Two-electron density-matrix bounds for the H₆²⁺ pyramid at 1.3 Å, (4e, 6o)

The 6 protons form a pentagonal pyramid (apex last), whose edges all have the length 1.3 Å. H is the Coulomb Hamiltonian of 4 electrons in all 6 orbitals of STO-6G, taken as natural orbitals of the lowest ¹A′. This finite model is defined by its integrals in double precision, and its lower bounds say nothing about the continuum.

Orbitals (Cs labels; main atomic weights):
1 (a′): σ; H6 1s 34%, H3/H5 1s 27%, H1/H2 1s 25%
2 (a″): σ; H3/H5 1s 59%, H1/H2 1s 41%
3 (a′): σ; H1/H2/H4 1s 87%, H3/H5 1s 13%
4 (a″): σ*; H1/H2 1s 59%, H3/H5 1s 41%
5 (a′): σ*; H6 1s 63%, H1/H2 1s 17%
6 (a′): σ*; H3/H5 1s 55%, H4 1s 41%

The determinant Φ with occupations |220000⟩ lies at −1.8214 hartree. E is H's lowest singlet eigenvalue, in millihartree (mEh) from there, and −E will be called the correlation energy. How closely does each positivity condition bound E, and what does it forbid?

Energy bounds are rounded outwards (lower ones down, upper ones up). The gaps and percentages that follow come from the printed numbers, and are rounded down where marked ≥.

⟨H⟩ is linear in the one- and two-electron density matrices (the moments), so its minimum under conditions that every state obeys is a lower bound, here certified in interval arithmetic. The minimizing moments are called the optimum. With annihilators a, occupations n = a†a and their total N, ⟨B†B⟩ ≥ 0 for any linear combination B of monomials aa (D), a†a† (Q) or a†a (G). For aaa (T1) or a†aa (T2), the three-electron terms cancel in ⟨B†B + BB†⟩ ≥ 0. The moments are spin-invariant, and obey the sum rules ⟨X(N − 4)⟩ = ⟨XS_z⟩ = 0 for X = 1 or a†a. So the 4 electrons form 3 singlet and 3 triplet pairs, and the 8 holes 10 and 18. The 204 distinct moments fill blocks of these sizes.
operators | A′ | A″
D, Q, spin 0 | 13 | 8
D, Q, spin 1 | 7 | 8
G, spin 0 | 20 | 16
G, spin 1 | 20 | 16
T1, spin 1/2 | 36 | 34
T1, spin 3/2 | 8 | 12
T2, spin 1/2 | 112 | 104
T2, spin 3/2 | 44 | 46

Full CI (57 ¹A′ functions) gives a state Ψ with the leading weights |220000⟩ 0.467, |202000⟩ 0.466, |111100⟩ 0.039, |200011⟩ 0.011, |020020⟩ 0.0037, |002020⟩ 0.0031 and occupations 1.935, 0.986, 0.985, 0.046, 0.030, 0.018. With such a weight, Φ may lie well above the Hartree–Fock determinant, which would make relative gaps look smaller. Another singlet has practically the same energy, so an optimum may resemble a mixture of states more than Ψ. Ψ proves E ≤ −134.21 and is numerically exact, so a lower bound's gap to that is its own slack. Among cheaper upper bounds, CISD (25 functions) gives −122.5 and CISDT (45 functions) gives −126.1.

In the ladder, Pauli caps each spin orbital at one electron. An eigenvalue is the least value of a condition's mean square over B with coefficients of norm 1, and the last column has those below −10⁻⁵ of the next two conditions, at each optimum.
conditions | E ≥ | gap | gap over −E | seconds | eigenvalues
D | −529 | 394.79 | 294% | 0.06 | Q −0.55, G −1.1
D+Pauli | −529 | 394.79 | 294% | 0.07 | Q −0.55, G −1.1
DQ | −262.3 | 128.09 | 95% | 0.09 | G −0.23, T1 −0.15
DG | −164.5 | 30.29 | 23% | 0.1 | Q −0.059, T1 −0.066
DQG | −160.6 | 26.39 | 20% | 0.2 | T1 −0.011, T2 −0.023
DQG+T1 | −156.6 | 22.39 | 17% | 0.2 | T2 −0.012
DQG+T2 | −141.70 | 7.49 | 5.6% | 0.9 | –
DQG+T1+T2 | −141.70 | 7.49 | 5.6% | 1 | –

The D+Pauli optimum violates Q, for example on orbitals 1, 3 [σ]. Take B₁ = a†₃↑a†₃↓ and B₂ = a†₁↑a†₁↓.
rounded mean of | Ψ | D+Pauli
B₁†B₁ = (1−n₃↑)(1−n₃↓) = 1 − n₃↑ − n₃↓ + n₃↑n₃↓ | 0.487 | 0.735
B₂†B₂ = (1−n₁↑)(1−n₁↓) = 1 − n₁↑ − n₁↓ + n₁↑n₁↓ | 0.011 | 0.481
B₁†B₂ = a₃↓a₃↑a†₁↑a†₁↓ = a†₁↑a†₁↓a₃↓a₃↑ | −0.001 | −0.988
In the last column the cross term's size exceeds the Cauchy–Schwarz limit √(0.735×0.481) = 0.595. For B = B₁ + B₂, ⟨B†B⟩ = 0.735 + 0.481 − 2×0.988 = −0.760, against 0.496 in Ψ. In all, Q closes 68% of the D+Pauli gap. Imposing this 2×2 block alone gives E ≥ −523, or 2.2% of the gain from Q. All of Q on these 2 orbitals gives E ≥ −509, or 7.5% of that gain.

The DQ optimum violates G, for example on orbitals 1, 2 [σ] and 6 [σ*]. Take B₁ = a†₁↑a₂↓ and B₂ = a†₂↑a₆↓.
rounded mean of | Ψ | DQ
B₁†B₁ = (1−n₁↑)n₂↓ = n₂↓ − n₁↑n₂↓ | 0.009 | 0.043
B₂†B₂ = (1−n₂↑)n₆↓ = n₆↓ − n₂↑n₆↓ | 0.008 | 0.025
B₁†B₂ = a†₂↓a₁↑a†₂↑a₆↓ = −a†₂↑a†₂↓a₆↓a₁↑ | −0.001 | −0.079
In the last column the cross term's size exceeds the Cauchy–Schwarz limit √(0.043×0.025) = 0.033. For B = B₁ + B₂, ⟨B†B⟩ = 0.043 + 0.025 − 2×0.079 = −0.090, against 0.015 in Ψ. In all, G closes 79% of the DQ gap. Imposing this 2×2 block alone gives E ≥ −261.3, or 1.0% of the gain from G. All of G on these 3 orbitals gives E ≥ −258.7, or 3.5% of that gain.

The DG optimum violates Q, for example on orbitals 1, 2, 3 [σ]. Take B₁ = a†₂↑a†₂↓, B₂ = a†₃↑a†₃↓ and B₃ = a†₁↑a†₁↓.
rounded mean of | Ψ | DG
B₁†B₁ = (1−n₂↑)(1−n₂↓) = 1 − n₂↑ − n₂↓ + n₂↑n₂↓ | 0.487 | 0.283
B₂†B₂ = (1−n₃↑)(1−n₃↓) = 1 − n₃↑ − n₃↓ + n₃↑n₃↓ | 0.487 | 0.282
B₃†B₃ = (1−n₁↑)(1−n₁↓) = 1 − n₁↑ − n₁↓ + n₁↑n₁↓ | 0.011 | 0.026
B₁†B₂ = a₂↓a₂↑a†₃↑a†₃↓ = a†₃↑a†₃↓a₂↓a₂↑ | −0.472 | −0.234
B₁†B₃ = a₂↓a₂↑a†₁↑a†₁↓ = a†₁↑a†₁↓a₂↓a₂↑ | −0.001 | −0.055
B₂†B₃ = a₃↓a₃↑a†₁↑a†₁↓ = a†₁↑a†₁↓a₃↓a₃↑ | −0.001 | −0.054
For B = B₁ + B₂ + B₃, the last column gives ⟨B†B⟩ = 0.283 + 0.282 + 0.026 − 2×0.234 − 2×0.055 − 2×0.054 = −0.095, against 0.037 in Ψ. In all, Q closes 13% of the DG gap. Imposing this 3×3 block alone gives E ≥ −163.1, or 36% of the gain from Q. All of Q on these 3 orbitals gives E ≥ −162.9, or 41% of that gain.

T1 closes 15% of the DQG gap. Its eigenvalue −0.011 at that optimum belongs to B = 0.52 a₃↓a₃↑a₂↑ + 0.49 a₅↑a₂↓a₁↑ − 0.42 a₅↑a₂↑a₁↓ + 0.30 a₆↑a₂↑a₁↓ − 0.23 a₆↑a₂↓a₁↑ + …

The DQG optimum violates T2, for example on orbitals 1, 2, 3 [σ] and 4 [σ*]. Take B₁ = a†₄↓a₂↑a₁↑ and B₂ = a†₁↓a₃↑a₁↑ (braces are anticommutators).
rounded mean of | Ψ | DQG
{B₁†, B₁} = n₁↑n₂↑(1−n₄↓) + (1−n₁↑)(1−n₂↑)n₄↓ = n₄↓ + n₁↑n₂↑ − n₁↑n₄↓ − n₂↑n₄↓ | 0.4686 | 0.4595
{B₂†, B₂} = n₁↑(1−n₁↓)n₃↑ + (1−n₁↑)n₁↓(1−n₃↑) | 0.0078 | 0.0007
{B₁†, B₂} = [n₁↑ + (1−n₁↑)]a†₁↓a†₂↑a₄↓a₃↑ = a†₁↓a†₂↑a₄↓a₃↑ | 0.0421 | 0.0378
In the last column the cross term's size exceeds the Cauchy–Schwarz limit √(0.4595×0.0007) = 0.0179. For B = B₁ − 8B₂, ⟨B†B + BB†⟩ = 0.4595 + 64×0.0007 − 16×0.0378 = −0.1005, against 0.2942 in Ψ. In all, T2 closes 72% of the DQG gap. Imposing this 2×2 block alone gains next to nothing. All of T2 on these 4 orbitals gives E ≥ −159.5, or 5.8% of the gain from T2.

The DQG+T1 optimum violates T2, for example on orbitals 1, 2, 3 [σ] and 4 [σ*]. Take B₁ = a†₂↓a₄↑a₂↑, B₂ = a†₃↓a₃↑a₂↑ and B₃ = a†₁↓a₂↑a₁↑.
rounded mean of | Ψ | DQG+T1
{B₁†, B₁} = n₂↑(1−n₂↓)n₄↑ + (1−n₂↑)n₂↓(1−n₄↑) = n₂↓ − n₂↑n₂↓ + n₂↑n₄↑ − n₂↓n₄↑ | 0.0075 | 0.2288
{B₂†, B₂} = n₂↑n₃↑(1−n₃↓) + (1−n₂↑)(1−n₃↑)n₃↓ | 0.0272 | 0.0445
{B₃†, B₃} = n₁↑(1−n₁↓)n₂↑ + (1−n₁↑)n₁↓(1−n₂↑) | 0.0076 | 0.0046
{B₁†, B₂} = −[n₂↑ + (1−n₂↑)]a†₃↓a†₄↑a₃↑a₂↓ = −a†₃↓a†₄↑a₃↑a₂↓ | −0.0004 | 0.0540
{B₁†, B₃} = −[n₂↑ + (1−n₂↑)]a†₁↓a†₄↑a₂↓a₁↑ = −a†₁↓a†₄↑a₂↓a₁↑ | −0.0003 | −0.0019
{B₂†, B₃} = −[n₂↑ + (1−n₂↑)]a†₁↓a†₃↑a₃↓a₁↑ = −a†₁↓a†₃↑a₃↓a₁↑ | 0.0134 | 0.0147
For B = B₁ − 3B₂ + 6B₃, the last column gives ⟨B†B + BB†⟩ = 0.2288 + 9×0.0445 + 36×0.0046 − 6×0.0540 − 12×0.0019 − 36×0.0147 = −0.0811, against 0.0423 in Ψ. In all, T2 closes 67% of the DQG+T1 gap. Imposing this 3×3 block alone gives E ≥ −156.3, or 2.0% of the gain from T2. All of T2 on these 4 orbitals gives E ≥ −156.2, or 2.7% of that gain.

The optima's moments, here and above, are uncertified. In this selection, n with no arrow counts both spins, and S is an orbital's spin.
rounded mean of | Ψ | DQG+T1+T2 | DQG+T1 | DQG | DQ
n₁ | 1.935 | 1.914 | 1.919 | 1.912 | 1.823
n₂ | 0.986 | 0.954 | 0.946 | 0.950 | 0.948
n₃ | 0.985 | 0.955 | 0.947 | 0.951 | 0.949
n₄ | 0.046 | 0.070 | 0.074 | 0.073 | 0.104
n₅ | 0.030 | 0.039 | 0.041 | 0.043 | 0.074
n₆ | 0.018 | 0.068 | 0.073 | 0.071 | 0.103
a†₃↑a†₃↓a₂↓a₂↑ | −0.472 | −0.228 | −0.226 | −0.232 | −0.156
a†₅↑a†₅↓a₁↓a₁↑ | −0.080 | −0.082 | −0.106 | −0.125 | −0.113
a†₄↑a†₄↓a₁↓a₁↑ | −0.047 | −0.041 | −0.053 | −0.049 | −0.036
S₁·S₂ | −0.020 | −0.024 | −0.022 | −0.016 | 0.000
S₃·S₄ | −0.020 | −0.032 | −0.035 | −0.035 | −0.009

So −141.70 ≤ E ≤ −134.21. CISD provably holds at least 122.5/160.6 ≥ 76.2% of the correlation energy by DQG, and 122.5/141.70 ≥ 86.4% by DQG+T1+T2.